First stop band for sound in a laminate of three layers

Longitudinal waves cross an infinite laminate of period 1, obeying −(p u′)′ = λ w u with λ = (2πν)². Its layers have thicknesses d = 0.4, 0.2 and 0.4, moduli p = 50, 4 and 50, and densities w = 1.5, 5 and 5. Bound the frequencies ν₁ and ν₂ at the edges of the first gap.

Bounds are rounded outwards (lower ones down, upper ones up). Percentages come from the printed numbers, and those after “at least” are rounded down.

The edges are the two lowest antiperiodic eigenvalues λⱼ = 1/xⱼ, and by Hadamard's theorem the period's transfer matrix has (2 + tr T)/4 = Π(1 − λxⱼ). A layer with r = d/p, m = wd and φ² = λrm multiplies (u, pu′) by [[cos φ, r sin φ/φ], [−λm sin φ/φ, cos φ]]. The running product T is a power series with exact rational coefficients, shown here cut short and rounded:

through layer | r | m | T₁₁ | T₁₂ | T₂₁ | T₂₂
1 | 0.008 | 0.6 | 1 − 0.0024λ + 9.6000×10⁻⁷λ² | 0.008 − 0.0000064λ | −0.6λ + 0.00048λ² | 1 − 0.0024λ + 9.6000×10⁻⁷λ²
2 | 0.05 | 1 | 1 − 0.0574λ + 0.00043913λ² | 0.058 − 0.00074307λ | −1.6λ + 0.026213λ² | 1 − 0.0354λ + 0.00023819λ²
3 | 0.008 | 2 | 1 − 0.0782λ + 0.0011528λ² | 0.066 − 0.0015116λ | −3.6λ + 0.15915λ² | 1 − 0.1594λ + 0.0023275λ²

The full, unrounded product has
(2 + tr T)/4 ≈ 1 − 0.0594 λ + 0.0008700900 λ² − 5.066246×10⁻⁶ λ³ + 1.584691×10⁻⁸ λ⁴ − 3.090680×10⁻¹¹ λ⁵ + …

The xⱼ are the Green's operator's eigenvalues, all positive, and Newton's identities give its traces sₙ = Σ xⱼⁿ:
s₁ = Σr Σm/4 = 0.066×3.6/4 = 0.0594
s₂ ≈ 0.0594 s₁ − 0.0008700900 × 2 ≈ 0.001788180
s₃ ≈ 0.0594 s₂ − 0.0008700900 s₁ + 5.066246×10⁻⁶ × 3 ≈ 6.973328×10⁻⁵
s₄ ≈ 0.0594 s₃ − 0.0008700900 s₂ + 5.066246×10⁻⁶ s₁ − 1.584691×10⁻⁸ × 4 ≈ 2.823827×10⁻⁶
s₅ ≈ 0.0594 s₄ − 0.0008700900 s₃ + 5.066246×10⁻⁶ s₂ − 1.584691×10⁻⁸ s₁ + 3.090680×10⁻¹¹ × 5 ≈ 1.153337×10⁻⁷

Since x₁ ≤ s₁, ν₁ ≥ 0.653 (Lyapunov, Krein). The ratio sₙ/sₙ₋₁ bounds x₁ from below, being a weighted mean of the xⱼ. Likewise the roots of (s₃ − xs₂)(s₅ − xs₄) = (s₄ − xs₃)² are Ritz values, and bound x₁ and x₂ from below. From these s₂ to s₅, x² − 0.0499125x + 0.000367267 ≈ 0, so x₁ ≥ 0.040942 and x₂ ≥ 0.00897. Each leaves less of s₅ for the other: x₁⁵ + x₂⁵ ≤ s₅, with x₂ ≤ x₁, gives x₁ ≤ 0.040959 and x₂ ≤ 0.0125. The exact traces confirm all four. Without rounding, in terms of ν = 1/(2π√x), and ending at other traces, against a true gap of about 0.80029 (uncertified, from the roots of 2 + tr T):

last trace | ν₁ | ν₂ | share of the gap proved
1 | ≥ 0.653 | ≥ 0.923 | none
2 | [0.773, 0.918] | ≥ 0.923 | 0.625%
3 | [0.784, 0.806] | ≥ 1.07 | 33.0%
4 | [0.7860, 0.7889] | [1.23, 2.29] | 55.1%
5 | [0.78640, 0.78657] | [1.42, 1.69] | 79.2%
6 | [0.7864342, 0.7864423] | [1.539, 1.604] | 94.0%
7 | [0.7864359, 0.7864364] | [1.575, 1.591] | 98.5%
8 | [0.7864359, 0.7864361] | [1.5843, 1.5875] | 99.7%
9 | [0.7864359, 0.7864360] | [1.58622, 1.58687] | 99.9%

Nine traces take 23 ms and forbid 0.7864360 < ν < 1.58622, a band 67% as wide as its central frequency. By their upper bounds, the two edges supply at least 68% and 16% of s₁, and 98% and 1.4% of s₃. The travel time is Σ√(rm) ≈ 0.0693 + 0.224 + 0.126, so Bragg's condition gives ν ≈ 1.19, inside the gap.